A one-dimensional mixture of four Bose gases with contact repulsion

Spinless particles fill an infinite line, with ħ = 1, total density 1 and pair potentials λc δ(x − x′). We bound the ground-state energy per particle, E, at λ = 0.05, 0.2, 0.5 and 2.

Species | Density | Mass | c with A | c with B | c with C | c with D
A (boson) | 0.3 | 1 | 6 | 3 | 0 | 2
B (boson) | 0.1 | 2 | 3 | 3 | 1 | 2
C (boson) | 0.5 | 0.5 | 0 | 1 | 4 | 2
D (boson) | 0.1 | 1.25 | 2 | 2 | 2 | 2

Bounds on E and e(γ) are rounded outwards (lower ones down, upper ones up). Gaps come from the printed numbers.

A Lieb–Liniger gas of density n, inverse mass μ and coupling g has the energy density μn³e(γ)/2, with γ = g/(μn). Here e rises from γ at weak coupling to π²/3, and is enclosed from its integral equation, at the unrounded γ. The lowest state of any symmetry is bosonic, so this is a lower bound for any set of species that share μ and g. Split H into such pieces, where the μ's of those that hold a species add to at most its 1/mass, and the g's of those that hold a pair to at most its λc. The pieces' energies add to a lower bound.

λ | Piece | n | μ | g | γ | e(γ) ≥ | Energy
0.05 | BCD | 0.7 | 0.26 | 0.05 | 0.275 | 0.2184 | 0.00974
0.05 | AB | 0.4 | 0.24 | 0.1 | 1.04 | 0.6593 | 0.00506
0.05 | CD | 0.6 | 0.54 | 0.05 | 0.154 | 0.1301 | 0.00759
0.05 | A | 0.3 | 0.76 | 0.2 | 0.877 | 0.5775 | 0.00593
0.05 | C | 0.5 | 1.2 | 0.1 | 0.167 | 0.1395 | 0.01046
So E ≥ 0.0387. Unused coupling: AB 0.05, AD 0.1, BD 0.05.
0.2 | BCD | 0.7 | 0.27 | 0.2 | 1.06 | 0.66731 | 0.030900
0.2 | AB | 0.4 | 0.228 | 0.4 | 4.39 | 1.6604 | 0.012114
0.2 | CD | 0.6 | 0.528 | 0.2 | 0.631 | 0.44391 | 0.025314
0.2 | A | 0.3 | 0.772 | 0.8 | 3.45 | 1.4646 | 0.015264
0.2 | C | 0.5 | 1.202 | 0.4 | 0.666 | 0.46342 | 0.034814
So E ≥ 0.1184. Unused coupling: AB 0.2, AD 0.4, BD 0.2.
0.5 | BCD | 0.7 | 0.31 | 0.5 | 2.30 | 1.151 | 0.0612
0.5 | AB | 0.4 | 0.19 | 0.93 | 12.2 | 2.447 | 0.0149
0.5 | CD | 0.6 | 0.49 | 0.5 | 1.70 | 0.9414 | 0.0498
0.5 | A | 0.3 | 0.81 | 2.07 | 8.52 | 2.193 | 0.0240
0.5 | C | 0.5 | 1.2 | 1 | 1.67 | 0.9283 | 0.0696
So E ≥ 0.219. Unused coupling: AB 0.57, AD 1, BB 0.07, BD 0.5.
2 | BCD | 0.7 | 0.41 | 2 | 6.97 | 2.038 | 0.1433
2 | AB | 0.4 | 0.0897 | 1.8 | 50.2 | 3.042 | 0.0087
2 | CD | 0.6 | 0.39 | 2 | 8.55 | 2.196 | 0.0925
2 | A | 0.3 | 0.9103 | 10.2 | 37.4 | 2.964 | 0.0364
2 | B | 0.1 | 0.0003 | 2.2 | 73300 | 3.288 | 5×10⁻⁷
2 | C | 0.5 | 1.2 | 4 | 6.67 | 2.003 | 0.1502
So E ≥ 0.431. Unused coupling: AB 4.2, AD 4, BD 2.

From above, a group of species shares one Lieb–Liniger wavefunction, with μ averaged over its particles and g over its pairs. Groups that overlap are independent, and add the mean field λc n n′ for each two of their species. Separate domains divide the line; n is then the density inside one, and its energy is weighted by its share.

λ | Group | Domain (share) | n | μ | g | γ | e(γ) ≤ | Energy
0.05 | AB | 1 (0.9) | 4/9 | 0.875 | 15/64 | 0.603 | 0.4274 | 0.01477
0.05 | C | 1 (0.9) | 5/9 | 2 | 0.2 | 0.180 | 0.1497 | 0.02310
0.05 | D | 2 (0.1) | 1 | 0.8 | 0.1 | 0.125 | 0.1073 | 0.00429
Mean field adds 0.00278, so E ≤ 0.0450.
0.2 | AB | 1 (0.9) | 4/9 | 0.875 | 15/16 | 2.41 | 1.185 | 0.04096
0.2 | C | 1 (0.9) | 5/9 | 2 | 0.8 | 0.720 | 0.4939 | 0.07622
0.2 | D | 2 (0.1) | 1 | 0.8 | 0.4 | 0.500 | 0.3660 | 0.01464
Mean field adds 0.01111, so E ≤ 0.1430.
0.5 | AB | 1 (0.9) | 4/9 | 0.875 | 75/32 | 6.03 | 1.923 | 0.0665
0.5 | C | 1 (0.9) | 5/9 | 2 | 2 | 1.80 | 0.9788 | 0.1510
0.5 | D | 2 (0.1) | 1 | 0.8 | 1 | 1.25 | 0.7559 | 0.0302
Mean field adds 0.0278, so E ≤ 0.276.
2 | A | 1 (0.79) | 30/79 | 1 | 12 | 31.6 | 2.912 | 0.0630
2 | C | 1 (0.79) | 50/79 | 2 | 8 | 6.32 | 1.961 | 0.3928
2 | B | 2 (0.1) | 1 | 0.5 | 6 | 12.0 | 2.435 | 0.0609
2 | D | 3 (0.11) | 10/11 | 0.8 | 4 | 5.50 | 1.848 | 0.0611
So E ≤ 0.578.

Method | λ = 0.05 | λ = 0.2 | λ = 0.5 | λ = 2
E ≥, pieces of one species (0.1 s per λ) | 0.0298 | 0.0898 | 0.164 | 0.310
E ≥, pieces of up to two species (0.1 s) | 0.0381 | 0.1158 | 0.213 | 0.418
E ≥, pieces of up to three species (0.1 s) | 0.0387 | 0.1184 | 0.219 | 0.431
E ≥, pieces of up to four species (0.1 s) | 0.0387 | 0.1184 | 0.219 | 0.431
E ≤, all independent | 0.0459 | 0.1539 | 0.325 | 0.951
E ≤, one group | 0.0495 | 0.1747 | 0.377 | 0.989
E ≤, all apart | 0.0873 | 0.2882 | 0.575 | 1.260
E ≤, best grouping | 0.0450 | 0.1430 | 0.276 | 0.578
best gap/upper bound | 14% | 17% | 21% | 25%